Anisotropic chiral Rabi model: which of two sectors lies lower

A doublet (σz = ±1, σ₊ = σ₋† = |↑⟩⟨↓|) couples to untruncated oscillators a and b. In units of a's quantum,
H = a†a + b†b + 2.5σz + 0.6(aσ₊ + a†σ₋) + 0.8(b†σ₊ + bσ₋).
E₁ is the lowest energy among the states that H connects to |0,0,↓⟩ (no quanta in a, none in b), and E₂ the same for |0,0,↑⟩. Enclose E₂ − E₁.

Bounds are rounded outwards (lower ones down, upper ones up), and pivots are rounded down. Gaps come from the printed numbers.

First sector. aσ₊ annihilates |0,0,↓⟩, and b†σ₊ and a†σ₋ alternately generate |0,0,↓⟩, |0,1,↑⟩, |1,1,↓⟩, |1,2,↑⟩, |2,2,↓⟩, …. In this chain d(n) = ⟨n|H|n⟩ and β(n) = ⟨n−1|H|n⟩², counting sites from 0.
|j,j,↓⟩: d(2j) = j + j − 2.5 = 2j − 2.5, β(2j) = 0.36j.
|j,j+1,↑⟩: d(2j+1) = j + (j+1) + 2.5 = 2j + 3.5, β(2j+1) = 0.64(j+1).
Thus d = −2.5, 3.5, −0.5, 5.5, 1.5, 7.5, 3.5, 9.5, … and β = 0, 0.64, 0.36, 1.28, 0.72, 1.92, 1.08, 2.56, ….

Second sector. bσ₋ annihilates |0,0,↑⟩, and a†σ₋ and b†σ₊ alternately generate |0,0,↑⟩, |1,0,↓⟩, |1,1,↑⟩, |2,1,↓⟩, |2,2,↑⟩, ….
|j,j,↑⟩: d(2j) = j + j + 2.5 = 2j + 2.5, β(2j) = 0.64j.
|j+1,j,↓⟩: d(2j+1) = (j+1) + j − 2.5 = 2j − 1.5, β(2j+1) = 0.36(j+1).
Thus d = 2.5, −1.5, 4.5, 0.5, 6.5, 2.5, 8.5, 4.5, … and β = 0, 0.36, 0.64, 0.72, 1.28, 1.08, 1.92, 1.44, ….

In the first sector, ψ = (50, −7, 2) has Σψ² = 2553 and Σdψ² = −6250 + 171.5 − 2 = −6080.5, and the links subtract 2(350√0.64 + 14√0.36) ≥ 576.8, so ⟨H⟩ ≤ (−6080.5 − 576.8)/2553 ≤ −2.607. For any weight q > 0, a link can lower the energy by at most qψ(n)² + (β/q)ψ(n−1)², by a completed square. So H ≥ diag R, with R(n) = d(n) − q(n) − β(n+1)/q(n+1) and q(0) = 0. In the second sector, q(2j) = 1.6j and q(2j+1) = 0.8(j+1) give
R(2j) = 2j + 2.5 − 1.6j − 0.45 = 0.4j + 2.05,
R(2j+1) = 2j − 1.5 − 0.8(j+1) − 0.4 = 1.2j − 2.7.
Beyond site 3, R(n) ≥ R(5) = −0.3 ≥ x = −1.697, so there the pivots of H − x, eliminated inwards by p(n) = d(n) − x − β(n+1)/p(n+1), are at least q(n). From q(4) = 3.2, rounding down:
p(3): 2.197 − 1.28/3.2 → 1.797
p(2): 6.197 − 0.72/1.797 → 5.796
p(1): 0.197 − 0.64/5.796 → 0.086
p(0): 4.197 − 0.36/0.086 → 0.01
All are positive, so E₂ ≥ −1.697 > −2.607 ≥ E₁.

Conversely, for E₂, ψ = (3, −20, 3, −1) has Σψ² = 419 and Σdψ² = 22.5 − 600 + 40.5 + 0.5 = −536.5, and the links subtract 2(60√0.36 + 60√0.64 + 3√0.72) ≥ 173.09, so ⟨H⟩ ≤ (−536.5 − 173.09)/419 ≤ −1.693. For E₁, q(2j) = 1.6j and q(2j+1) = 1.6(j+1) give
R(2j) = 2j − 2.5 − 1.6j − 0.4 = 0.4j − 2.9,
R(2j+1) = 2j + 3.5 − 1.6(j+1) − 0.225 = 0.4j + 1.675.
Beyond site 3, R(n) ≥ R(4) = −2.1 ≥ x = −2.61, and from q(4) = 3.2:
p(3): 8.11 − 0.72/3.2 → 7.885
p(2): 2.11 − 1.28/7.885 → 1.947
p(1): 6.11 − 0.36/1.947 → 5.925
p(0): 0.11 − 0.64/5.925 → 0.001
Hence 0.91 ≤ E₂ − E₁ ≤ −1.693 + 2.61 = 0.917.

With more digits, and the two gaps' sum relative to the splitting of about 0.913:
last site kept | E₁ | E₂ | both gaps/splitting | decided | time
1 | [−2.6088, −2.6048] | [−1.99, −1.58] | 0.45 | yes | 7 ms
2 | [−2.60852, −2.60779] | [−1.6972, −1.6893] | 0.0095 | yes | 8 ms
3 | [−2.6080529, −2.6080452] | [−1.6963, −1.6949] | 0.0015 | yes | 9 ms
4 | [−2.60805178, −2.60805111] | [−1.695385, −1.695355] | 3.4e-5 | yes | 9 ms
So 0.912666 ≤ E₂ − E₁ ≤ 0.912697 from the last row, against 1 without the coupling. The last row's upper states have ⟨a†a⟩ ≈ 0.00174, ⟨b†b⟩ ≈ 0.0197 and ⟨σz⟩ ≈ −0.964, against ⟨a†a⟩ ≈ 0.984, ⟨b†b⟩ ≈ 0.0212 and ⟨σz⟩ ≈ −0.925 (uncertified).

With the couplings scaled by λ:
λ | E₂ − E₁
0.25 | [0.994, 0.995]
0.5 | [0.977, 0.978]
0.75 | [0.950, 0.951]
1 | [0.912, 0.913]
1.25 | [0.865, 0.866]
1.5 | [0.810, 0.811]
2 | [0.678, 0.679]